Do 6dσ and 6hγ cross in FeH²⁶⁺?

An electron in ℝ³ has H = −½Δ − 26/r_A − 1/r_B in atomic units, with A and B fixed R apart. In ξ = (r_A+r_B)/R and η = (r_B−r_A)/R, the level 6dσ has axial angular momentum m = 0, 3 nodes in ξ and 2 nodes in η, and 6hγ has m = 4, no node in ξ and one node in η (the names are those of the united atom). Are their energies E(R) ever equal?

Bounds are rounded outwards (lower ones down, upper ones up). The column "apart by at least" and the percentage come from the printed bounds.

6dσ starts from charge 27's 6d as −81/8 − (117/70)R². 4sσ, 5pσ and 6dσ never cross, so at large R they end at −169/8 (n = 4 on A), −338/25 (n = 5 on A) and −169/18 (n = 6 on A), 6dσ with parabolic numbers n₁ = 3, n₂ = 2. There it is about −169/18 − 1/R + 9/(26R²).
6hγ starts from charge 27's 6h as −81/8 + (9/110)R². 5gγ and 6hγ never cross, so at large R they end at −338/25 (n = 5 on A) and −169/18 (n = 6 on A), 6hγ with parabolic numbers n₁ = 0, n₂ = 1. There it is about −169/18 − 1/R − 9/(26R²).
These series put 6dσ lower at small R and 6hγ lower at large R.

With E = −2p²/R², 2r_Ar_B(H−E) is the sum of X = −∂(ξ²−1)∂ + m²/(ξ²−1) + p²(ξ²−1) − 27Rξ on ξ > 1 and Y = −∂(1−η²)∂ + m²/(1−η²) + p²(1−η²) − 25Rη on |η| < 1. 6dσ pairs X's fourth eigenvalue α with Y's third β, and 6hγ the lowest with the second. As α + β grows with p and vanishes at the level, a level is above a trial energy exactly when its α + β > 0 there. On Laguerre and Legendre series, X and Y are diagonal plus a sum of squares. Dropping the squares beyond a cut gives exact floors under α and β, and zeroing the coefficients beyond it gives ceilings.
At R = 0.5 and p = 1.125, 6dσ has α ≤ −9.05 and β ≤ 8.99, so α + β ≤ −0.06; 6hγ has α ≥ −30.49 and β ≥ 30.55, so α + β ≥ 0.06. So 6dσ < −2(1.125/0.5)² < 6hγ.
At R = 0.8 and p = 1.793, 6dσ has α ≥ −9.82 and β ≥ 9.90, so α + β ≥ 0.08; 6hγ has α ≤ −31.43 and β ≤ 31.36, so α + β ≤ −0.07. So 6hγ < −2(1.793/0.8)² < 6dσ.
Hence they cross between 0.5 and 0.8. At 0.8, cuts at N Laguerre and L Legendre terms give:
N | L | 6hγ | 6dσ | apart by at least | time
5 | 4 | [−10.7, −10.0] | [−14.3, −8.1] | overlap | 10 ms
6 | 6 | [−10.07, −10.06] | [−10.52, −9.90] | overlap | 10 ms
6 | 8 | [−10.0671, −10.0670] | [−10.0249, −10.0161] | 0.0421 | 10 ms
6 | 10 | [−10.0671, −10.0670] | [−10.0171, −10.0170] | 0.0499 | 10 ms

Bisecting [0.5, 0.8], with cuts that enclose each level to 1/30 of their difference before rounding:
R | 6dσ | 6hγ | lower | N, L (each the larger of the two levels')
0.6 | [−10.1028, −10.1027] | [−10.0932, −10.0929] | 6dσ | 7, 9
0.7 | [−10.057, −10.056] | [−10.082, −10.080] | 6hγ | 6, 9
0.65 | [−10.0784, −10.0782] | [−10.0873, −10.0871] | 6hγ | 7, 9
0.62 | [−10.0928, −10.0926] | [−10.0908, −10.0907] | 6dσ | 7, 9
0.64 | [−10.0831, −10.0829] | [−10.0885, −10.0883] | 6hγ | 7, 9
0.63 | [−10.0879, −10.0877] | [−10.0896, −10.0895] | 6hγ | 7, 9
0.625 | [−10.090214, −10.090212] | [−10.090159, −10.090158] | 6dσ | 7, 10
0.628 | [−10.0888, −10.0887] | [−10.0899, −10.0898] | 6hγ | 7, 10
0.626 | [−10.08973, −10.08972] | [−10.09005, −10.09004] | 6hγ | 7, 10
A crossing lies in [0.625, 0.626], a range of 0.16%. The product RE falls as R grows, by the virial theorem, so the energy there is between 0.626×(−10.09)/0.625 ≥ −10.107 and 0.625×(−10.09)/0.626 ≤ −10.073, using long cuts for 6dσ's floor at 0.626 and its ceiling at 0.625.

There, uncertified, 6dσ has kinetic energy 9.78, ⟨ξ⟩ = 2.78 and ⟨η⟩ = 0.04 in its eigenfunctions of X and Y, and 6hγ has 10.02, 4.12 and 0.09, so the slopes differ by 0.24/0.625 ≈ 0.38.

Since RE falls, on a stretch [x, y] the difference 6dσ − 6hγ is at least (y × 6dσ's floor at y − x × 6hγ's ceiling at x)/y:
on [1.488, 1.5], (1.488×9.943 − 1.5×9.842)/1.5 ≥ 0.0214;
on [1.476, 1.488], (1.476×9.945 − 1.488×9.844)/1.488 ≥ 0.0207;
on [1.464, 1.476], (1.464×9.948 − 1.476×9.847)/1.476 ≥ 0.0201;
on [1.452, 1.464], (1.452×9.95 − 1.464×9.849)/1.464 ≥ 0.0194;
on [1.441, 1.452], (1.441×9.952 − 1.452×9.851)/1.452 ≥ 0.0256;
on [1.43, 1.441], (1.43×9.954 − 1.441×9.853)/1.441 ≥ 0.0250;
on [1.419, 1.43], (1.419×9.956 − 1.43×9.855)/1.43 ≥ 0.0244;
on [0.8, 0.8029], (0.8×10.067 − 0.8029×10.016)/0.8029 ≥ 0.0146.
With 88 more such stretches, not shown, that excludes a crossing from 0.8 to 1.5.